Boundary terms in a cluster bound for the t–J model on the chain of face-sharing octahedra at n = 2/3

Spin-½ electrons move on an infinite one-dimensional lattice with sites A, B and C in each cell, and the operators c are projected so that no site is doubly occupied. Each cell's bonds, with the far end's cell offset in brackets, are of two types:
  α (in triangles): A–B, A–C, B–C, with t = −1, J = 0.4
  β (between triangles): A–B(1), A–C(1), B–A(1), B–C(1), C–A(1), C–B(1), with t = −0.25, J = 0.03
Each site has six bonds.

  H = Σ_bonds [−t T_ij + J(S_i·S_j − (1/4) n_i n_j)],

with T_ij = Σ_σ (c†_iσ c_jσ + h.c.), n_i = n_i↑ + n_i↓ and S_i the spin at i. There are n = 2/3 electrons per site, or 2 per cell, and e is the ground-state energy per site.

Take the cluster A0 B0 A1 B1 C1 A2 B2, with sites numbered 1 to 7 in that order. Sites are named by position, so B1 is site B of cell 1. Which equalities between the means of equivalent operators raise its lower bound on e most, starting from equal weights?

Bounds are rounded outwards (lower ones down, upper ones up), and a tiny safety margin can shift even round values. Gaps and percentages come from the printed numbers.

Averaging a ground state over the lattice's symmetries keeps its energy and gives equivalent terms equal means. All sites are equivalent. So if a cluster operator h has the same total coefficient, for each type of term, as one cell of H − μ Σ n_i, then 3e − 2μ = ⟨h⟩, which is at least the lowest level λ of h over all sectors of particle number and Sᶻ. Each bound has its own best μ, and a cluster's means refer to a mixture of the lowest states of h with the right density. The cluster has the bonds α 12 34 35 45 67, β 14 15 23 25 37 46 56 57. Equal weights give
  h = 0.6(T_12 + T_34 + T_35 + T_45 + T_67) + 0.1875(T_14 + T_15 + T_23 + T_25 + T_37 + T_46 + T_56 + T_57) + 0.24(S_1·S_2 + S_3·S_4 + S_3·S_5 + S_4·S_5 + S_6·S_7) − 0.06(n_1 n_2 + n_3 n_4 + n_3 n_5 + n_4 n_5 + n_6 n_7) + 0.0225(S_1·S_4 + S_1·S_5 + S_2·S_3 + S_2·S_5 + S_3·S_7 + S_4·S_6 + S_5·S_6 + S_5·S_7) − (9/1600)(n_1 n_4 + n_1 n_5 + n_2 n_3 + n_2 n_5 + n_3 n_7 + n_4 n_6 + n_5 n_6 + n_5 n_7) − μ[(3/7)(n_1 + n_2 + n_3 + n_4 + n_5 + n_6 + n_7)],
and e ≥ −0.76957 at μ ≈ 0.77. The largest sector has 210 states. Some of the means that should agree are (uncertified)
  T_12 −0.643, T_34 −0.598, T_35 −0.615;
  S_1·S_2 −0.250, S_3·S_4 0.038, S_3·S_5 0.072;
  n_1 n_2 0.341, n_3 n_4 0.334, n_3 n_5 0.356;
  T_14 −0.235, T_15 −0.065;
  n_1 n_4 0.418, n_1 n_5 0.460;
  n_1 0.667, n_3 0.651, n_5 0.696.

Upper bounds come from trial states. Uncorrelated sites, filled at random, have energy −23/450. A Fermi sea with one fixed spin direction on each site (hardly any net spin) gives e ≤ −0.67999. Matrix-product states of bond dimension 16, 40 and 100 give e ≤ −0.69593, −0.69661 and −0.69684. A gap is the distance from a lower bound to −0.69684, relative to the energy −23/450 + 0.69684 ≈ 0.64573 gained over the uncorrelated sites.

If operators F and G are equivalent in the lattice, a multiple of F − G may be added to h, and the best one forces ⟨F⟩ = ⟨G⟩. Below, operators are averaged over the permutations generated by (1 2)(3 4)(6 7) and (1 6)(2 7). We write S_ij = ½ c†_i σ c_j + h.c. (σ being the Pauli matrices). For the five types of operator whose means disagree most, among simple ones on up to three orbitals, imposing just the most violated relation gives
  S_3·S_5 − S_1·S_2, with mean 0.322: e ≥ −0.73473;
  n_1 S_4·S_5 − n_5 S_1·S_2, with mean 0.217: e ≥ −0.73491;
  n_1 S_3·S_5 − n_3 S_1·S_2, with mean 0.200: e ≥ −0.73500;
  n_3 T_15 − n_1 T_23, with mean 0.177: e ≥ −0.75720;
  T_15 − T_14, with mean 0.170: e ≥ −0.75958.
Each step below makes such trials and keeps the best, reoptimizing all coefficients. An arrow is a translation, and ~ another symmetry.
step | F | G | their sites | ⟨F⟩, ⟨G⟩ before | both after | lower bound | its rise as a share of the starting gap
1 | S_3·S_5 | S_1·S_2 | A1 C1 ~ A0 B0 | 0.072, −0.250 | −0.026 | −0.73473 | 48%
2 | T_34 | T_12 | A1 B1 → A0 B0 | −0.485, −0.739 | −0.669 | −0.72446 | 14%
3 | n_3 T_45 | n_5 T_34 | A1 B1 C1 ~ C1 A1 B1 | −0.416, −0.646 | −0.615 | −0.71116 | 18%
4 | n_1 S_2·S_4 | n_3 S_2·S_4 | A0 B0 B1 ~ A1 B0 B1 | −0.075, −0.099 | −0.090 | −0.71000 | 1.6%
5 | T_14 | T_15 | A0 B1 ~ A0 C1 | −0.082, −0.157 | −0.109 | −0.70894 | 1.5%
6 | n_3 T_25 | n_5 T_14 | A1 B0 C1 ~ C1 A0 B1 | −0.092, −0.117 | −0.103 | −0.70768 | 1.7%
7 | n_1 n_2 | n_3 n_5 | A0 B0 ~ A1 C1 | 0.352, 0.335 | 0.344 | −0.70695 | 1.0%
8 | n_3 S_4·S_5 | n_5 S_3·S_4 | A1 B1 C1 ~ C1 A1 B1 | −0.002, −0.010 | −0.004 | −0.70542 | 2.1%
9 | S_3·S_25 | S_5·S_14 | A1 B0 C1 ~ C1 A0 B1 | −0.015, −0.027 | −0.020 | −0.70497 | 0.6%
10 | n_1 T_24 | n_5 T_13 | A0 B0 B1 ~ C1 A0 A1 | 0.094, 0.087 | 0.088 | −0.70473 | 0.3%
11 | n_1 T_56 | n_1 T_46 | A0 C1 A2 ~ A0 B1 A2 | −0.054, −0.064 | −0.060 | −0.70469 | 0.1%
12 | S_5·S_12 | S_1·S_45 | C1 A0 B0 ~ A0 B1 C1 | 0.153, 0.145 | 0.142 | −0.70465 | 0.1%

Steps 3, 4, 6, 8, 9, 10, 11 and 12 bring in operators that h did not contain. Rounded to three decimals, the final certificate, at μ = 0.097, adds to h
  0.522(S_3·S_5 − S_1·S_2) + 1.079(T_34 − T_12) + 0.833(n_3 T_45 − n_5 T_34) + 0.445(n_1 S_2·S_4 − n_3 S_2·S_4) + 0.287(T_14 − T_15) + 0.307(n_3 T_25 − n_5 T_14) + 0.207(n_1 n_2 − n_3 n_5) + 1.196(n_3 S_4·S_5 − n_5 S_3·S_4) + 0.311(S_3·S_25 − S_5·S_14) + 0.182(n_1 T_24 − n_5 T_13) + 0.029(n_1 T_56 − n_1 T_46) + 0.024(S_5·S_12 − S_1·S_45).
With 0, 1, 2, … electrons the lowest levels are about 0.00, −1.80, −2.11, −2.259, −2.308, −2.308, −2.295, −2.00. The proved minimum gives e ≥ [−2.30803 + 0.097 × 2]/3 ≥ −0.70468. A separate certificate, not shown, has less rounded coefficients, and its own minimum over all particle numbers gives −0.70465.

Optimizing the weights of H's terms imposes 11 relations and gives −0.70882. Whole families add to that:
family | more relations | lower bound | share of that gap closed
+ S_k·S_ij | 12 | −0.70423 | 38%
+ n_k S_i·S_j | 12 | −0.70479 | 34%
+ n_k T_ij | 12 | −0.70780 | 8.5%
+ n_k n_i n_j | 4 | −0.70869 | 1.1%
+ the families on up to three orbitals together | 40 | −0.70330 | 46%
The single families' largest mismatches at the optimized weights are S_3·S_12 0.209 against S_1·S_34 0.172; n_1 S_2·S_4 −0.072 against n_3 S_2·S_4 −0.094; n_1 T_56 −0.065 against n_1 T_46 −0.073; n_1 n_5 n_6 0.274 against n_1 n_4 n_6 0.273.
The last row took 5 s from a warm start, and the twelve chosen relations reach 98% of its gain over their starting point.

The gap 0.00646 of the best bound splits among the terms of H by the difference of their uncertified means:
term | coefficient per site | mean in the bound | in the best trial state | part of the gap
T_ij on α bonds | 1 | −0.6380 | −0.6473 | −0.0093
S_i·S_j on α bonds | 0.4 | 0.0718 | 0.0748 | 0.0012
n_i n_j on α bonds | −0.1 | 0.3419 | 0.3394 | 0.0003
T_ij on β bonds | 0.5 | −0.0872 | −0.0607 | 0.0133
S_i·S_j on β bonds | 0.06 | −0.1601 | −0.1438 | 0.0010
n_i n_j on β bonds | −0.015 | 0.4405 | 0.4411 | −0.000009

Result: −0.70330 ≤ e ≤ −0.69684, a gap of 1.0%. The lower bound comes from adding the families on up to three orbitals together, by a separate certificate that is not shown. The best mean-field energy found, −0.67999, is too high by 0.01685 to 0.02331.